Quantum Max Cut on a 3-regular graph with 10 vertices and 15 edges, with weights

On 10 qubits, hᵢⱼ = (1 − SWAPᵢⱼ)/2 projects on a singlet. Bound the top eigenvalue λ of Σ w hᵢⱼ over the 15 edges:
w = 3 on 8–9
w = 2 on 1–6, 3–8, 4–5, 4–10, 5–6, 9–10
w = 1 on 1–2, 1–5, 2–3, 2–9, 3–4, 6–7, 7–8, 7–10

Bounds are rounded outwards (lower ones down, upper ones up). Percentages come from the printed bounds, and the share of λ that the matching achieves is rounded down.

Any state's score bounds λ from below. A maximum cut, {1,3,5,7,9} | {2,4,6,8,10}, misses 1–5, 4–10, and scores 20/2 as a product state. Singlets on the matching 1–6, 2–3, 4–5, 7–10, 8–9 leave 1/4 on the other edges, and score 9 + 14/4 = 12.5.

From above, a star of d edges has Σh ≤ (d+1)/2, so the positive parts of 2⟨h⟩ − 1 form a fractional matching. Its dual, yᵢ + yⱼ ≥ w with y = 2 on {8}, 3/2 on {4,6}, 1 on {9,10} and 1/2 on {1,2,3,5} (0 elsewhere), gives λ ≤ (23 + 9)/2 = 16.

Squares of Hermitian operators are nonnegative, and expand by h² = h and {hᵢⱼ, hᵢₖ} = (hᵢⱼ + hᵢₖ − hⱼₖ)/2.
  (7 − 4(h₁,₂ + h₂,₃) − 2h₂,₉)² = 49 − 28(h₁,₂ + h₂,₃) − 16h₂,₉ − 8h₁,₃ − 4(h₁,₉ + h₃,₉), weight 6
  (3 − (h₃,₄ + h₄,₁₀) − 2h₄,₅)² = 9 − 3.5(h₃,₄ + h₄,₁₀) − 6h₄,₅ − (h₃,₅ + h₅,₁₀) − 0.5h₃,₁₀, weight 48
  (4 − 3h₄,₅ − 2h₅,₆)² = 16 − 12h₄,₅ − 9h₅,₆ − 3h₄,₆, weight 3
  (10 − 6h₁,₆ − 5h₅,₆ − 4h₆,₇)² = 100 − 57h₁,₆ − 50h₅,₆ − 42h₆,₇ − 15h₁,₅ − 12h₁,₇ − 10h₅,₇, weight 4
  (8 − 5(h₃,₈ + h₈,₉) − 2h₇,₈)² = 64 − 37.5(h₃,₈ + h₈,₉) − 18h₇,₈ − 5(h₃,₇ + h₇,₉) − 12.5h₃,₉, weight 9
  (5 − h₂,₉ − 3(h₈,₉ + h₉,₁₀))² = 25 − 6h₂,₉ − 15(h₈,₉ + h₉,₁₀) − 1.5(h₂,₈ + h₂,₁₀) − 4.5h₈,₁₀, weight 11
  (2 − (h₄,₁₀ + h₇,₁₀ + h₉,₁₀))² = 4 − 2(h₄,₁₀ + h₇,₁₀ + h₉,₁₀) − 0.5(h₄,₇ + h₄,₉ + h₇,₉), weight 84
  (3 − 2(h₁,₅ + h₁,₆ + h₅,₆))² = 9 − 6(h₁,₅ + h₁,₆ + h₅,₆), weight 18
The weighted sum is ≥ 0, with constant 6×49 + 48×9 + 3×16 + 4×100 + 9×64 + 11×25 + 84×4 + 18×9 = 2523. Dropping non-edges, each coefficient of −h should reach 168w:
  1–2: 6×28 = 168
  1–5: 4×15 + 18×6 = 168
  1–6: 4×57 + 18×6 = 336
  2–3: 6×28 = 168
  2–9: 6×16 + 11×6 = 162, short by 6
  3–4: 48×3.5 = 168
  3–8: 9×37.5 = 337.5
  4–5: 48×6 + 3×12 = 324, short by 12
  4–10: 48×3.5 + 84×2 = 336
  5–6: 3×9 + 4×50 + 18×6 = 335, short by 1
  6–7: 4×42 = 168
  7–8: 9×18 = 162, short by 6
  7–10: 84×2 = 168
  8–9: 9×37.5 + 11×15 = 502.5, short by 1.5
  9–10: 11×15 + 84×2 = 333, short by 3
Since h ≤ 1, λ ≤ (2523 + 29.5)/168 < 15.1935.

Diagonalization certifies 14.08912 ≤ λ ≤ 14.08913. Measured from the lower end, the stars are 14% off and these squares 7.8%. At level k of a hierarchy, a semidefinite program finds the best sum of squares of degree-k polynomials in Paulis or swaps:
  Pauli level 1 (45 moments): λ ≤ 19.6920, 40% off
  swap level 1 (675 moments, 0.2 s): λ ≤ 14.3548, 1.9% off
  Pauli level 2 (675 moments, 0.5 s): λ ≤ 14.1376, 0.34% off
  swap level 1 plus products of two edges (2509 moments, 7 s): λ ≤ 14.08913, <0.001% off

Uncertified ⟨h⟩ at swap level 1 (in brackets, the top eigenstate): 0.63 (0.53) on 1–2, 0.20 (0.19) on 1–5, 0.77 (0.88) on 1–6, 0.74 (0.77) on 2–3, 0.52 (0.54) on 2–9, 0.42 (0.35) on 3–4, 0.65 (0.64) on 3–8, 0.84 (0.92) on 4–5, 0.51 (0.42) on 4–10, 0.51 (0.37) on 5–6, 0.54 (0.46) on 6–7, 0.54 (0.55) on 7–8, 0.70 (0.76) on 7–10, 0.74 (0.74) on 8–9, 0.65 (0.64) on 9–10. The relaxation puts 12.041 on the 36 pairs within {1…6,8,9,10}, where a total spin ≥ 1/2 allows (9 − 1)(9 + 3)/8 = 12. That constraint alone gives 14.3491, closing 2% of the gap.

Total spin 5 scores 0. For each lower total spin S, the top eigenvalue, and its bound from swap level 1 with ⟨hS²⟩ = S(S+1)⟨h⟩ imposed:
  S = 4, irrep [9,1], dimension 10 − 1 = 9: 5.025; bound 5.026
  S = 3, irrep [8,2], dimension 45 − 10 = 35: 9.013; bound 9.180
  S = 2, irrep [7,3], dimension 120 − 45 = 75: 11.874; bound 12.180
  S = 1, irrep [6,4], dimension 210 − 120 = 90: 13.372; bound 13.816
  S = 0, irrep [5,5], dimension 252 − 210 = 42: 14.089; bound 14.283
Only S = 0 has a bound reaching λ.

By the printed squares alone, the matching achieves 12.5/15.1935 ≥ 82.2% of λ.